The dipole moment μ_z of BP from energy bounds alone

BP has a bond of 1.66 Å, with z pointing from B to P. Ĥ is the Coulomb Hamiltonian of 8 electrons (12 more are frozen) in 8 orbitals: 5σ² 6σ² 2π⁴ of Hartree–Fock (RHF) in cc-pVTZ, and the 4 virtual combinations closest to the STO-3G space. Its rounded integrals define a finite-basis problem, not the continuum one. Energies are in mEh, with totals counted from E(RHF) = −365.238 Eh. The Fock levels are 5σ −823 (62% on P), 6σ −471 (66% on P), 2π −344 (58% on P), 7σ −11 (78% on B), 3π 198 (58% on B) and 8σ 673 (51% on P). Percentages are uncertified weights of orbitals on atoms and, below, of vectors in excitations i → a of the RHF determinant (only the largest are listed).

ψ is the lowest of 492 ¹A₁ states (in C₂v), and A is the dipole moment μ_z, Σqz over all charges q, about the centre of nuclear charge (in D). Operators are projected on these states. Enclose ⟨A⟩ in ψ from the concavity of the lowest energy of Ĥ + λA, using a sharp floor under the second level and these trial states, found anew at each λ in fixed orbitals: configuration interaction truncated by excitation rank. Bounds are rounded outwards. Widths are taken from the printed bounds; other table entries, intermediate steps and diagnostics use unrounded values.

As exceptions, the worked example's bounds on ⟨A⟩, its δ, each λ* and ratios quoted in the text come from the printed numbers. The Ritz bound U is rounded up, and Temple's L down.

Shell by shell, RHF gives −7.966 (frozen electrons) + 2×0.856 (5σ) − 2×0.519 (6σ) + 4×1.372 (2π) ≈ −1.8. A's spectrum lies between A₋ = −24.8 and A₊ = 40.7. With ψ as a trial state, the lowest ¹A₁ level of Ĥ + λ(A + 1.8) obeys E₀(λ) ≤ E₀(0) + λ(⟨A⟩ + 1.8). So ⟨A⟩ is enclosed by a Ritz bound U ≥ E₀(0) and Temple's L = E − σ²/(β − E) ≤ E₀(±λ), where E and σ are a trial state's mean energy and spread. β is the second level (at λ = 0, 50% 6σ → 7σ) rounded down, and is proved by an untimed Cholesky factorization after lifting the lowest state. λ is in mEh per D.

CISDTQ5 (441 functions) has U = −118.52. At λ = 5, L = −114.201 − 19.648²/(58 + 114.201) ≈ −116.45, so ⟨A⟩ ≥ −1.8 + (−116.45 + 118.52)/5 ≈ −1.4. At λ = −5, L = −128.381 − 25.959²/(37 + 128.381) ≈ −132.46, so ⟨A⟩ ≤ −1.8 + (−118.52 + 132.46)/5 ≈ 1.0.
λ | E | σ | β | L | ⟨A⟩
−20 | −190.12 | 33.4 | −47 | −197.94 | ≤ 2.2
−10 | −143.70 | 29.1 | 14 | −149.07 | ≤ 1.3
−5 | −128.38 | 26.0 | 37 | −132.46 | ≤ 1.0
−2 | −121.80 | 24.0 | 45 | −125.26 | ≤ 1.6
−1 | −120.05 | 23.3 | 47 | −123.32 | ≤ 3.0
0 | −118.52 | 22.7 | 50 | −121.58 | –
1 | −117.22 | 22.0 | 52 | −120.09 | ≥ −3.4
2 | −116.13 | 21.4 | 53 | −118.85 | ≥ −2.0
5 | −114.20 | 19.6 | 58 | −116.45 | ≥ −1.4
10 | −115.36 | 17.3 | 63 | −117.03 | ≥ −1.7
20 | −133.42 | 15.2 | 66 | −134.58 | ≥ −2.7

Summed over excited states, the uncertified curvature −E₀″(0) is χ = 2×2.07²/169 (50% 6σ → 7σ) + 2×1.48²/217 (63% 2π² → 7σ²) + 2×2.26²/438 (28% 5σ → 7σ) + 2×4.51²/492 (45% 2π → 3π) + … ≈ 0.222. If the uncertainty δ = U − L(0) = 3.06 and χ stayed constant, ±λ would give a width of 2δ/λ + χλ, which is least, 2.3, at λ* = √(6.12/0.222) ≈ 5.3. Of the actual 2.4, rounding aside, about 50% comes from the errors of L, 47% from curvature and the rest from the error of U.

For each trial space, trying round λ in a range set by λ*, the excitation gap and A's spread, and with the width in units of 1.44, the distance from RHF's −1.81 to the uncertified true −0.37:
trial | dimension | ms each | δ | λ* | best λ tried | lower | upper | width
RHF | 1 | <0.1 | 2500 | 150 | 20, −5 | A₋ | A₊ | 45
CISD | 51 | 0.3 | 160 | 38 | 50, −20 | −9 | 17 | 18
CISDT | 159 | 1 | 110 | 31 | 20, −50 | −5 | 7 | 8.3
CISDTQ | 333 | 4 | 17 | 12 | ±10 | −3.3 | 2.4 | 4.0
CISDTQ5 | 441 | 10 | 3.1 | 5.3 | ±5 | −1.4 | 1.0 | 1.7
CISDTQ56 | 485 | 13 | 0.28 | 1.6 | ±2 | −0.73 | 0.00 | 0.51

From CISDTQ5 to CISDTQ56, δ shrinks 11-fold and the width 3.3-fold. The RHF value, −1.806, is first excluded by CISDTQ5, and CISDTQ56 proves that correlation in this space raises ⟨A⟩ by 1.07 to 1.81 D. Of the uncertified shift, 1.44, changes of occupation (chiefly 5σ −0.017, 6σ −0.139, 2π −0.149, 7σ +0.135 and 3π +0.155) supply 1.05. The other 0.39 is off-diagonal, A_pq times the density matrix, with its largest terms from 6σ–7σ (2×4.16×0.134 ≈ 1.1) and 2π–3π (4×3.66×(−0.0236) ≈ −0.35).

Varying B–P, with new orbitals but λ kept near its best value above, CISDTQ56 gives:
B–P | RHF value | β − U | δ | λ | lower | upper
1.40 Å | −1.98 | 165 | 0.11 | ±1 | −0.78 | −0.34
1.66 Å | −1.81 | 169 | 0.28 | ±2 | −0.73 | 0.00
1.90 Å | −1.62 | 113 | 0.53 | ±2 | −0.9 | 0.2
2.20 Å | −1.97 | 61 | 0.63 | ±2 | −1.4 | −0.1
2.70 Å | −3.86 | 39 | 0.63 | ±2 | −1.9 | −0.5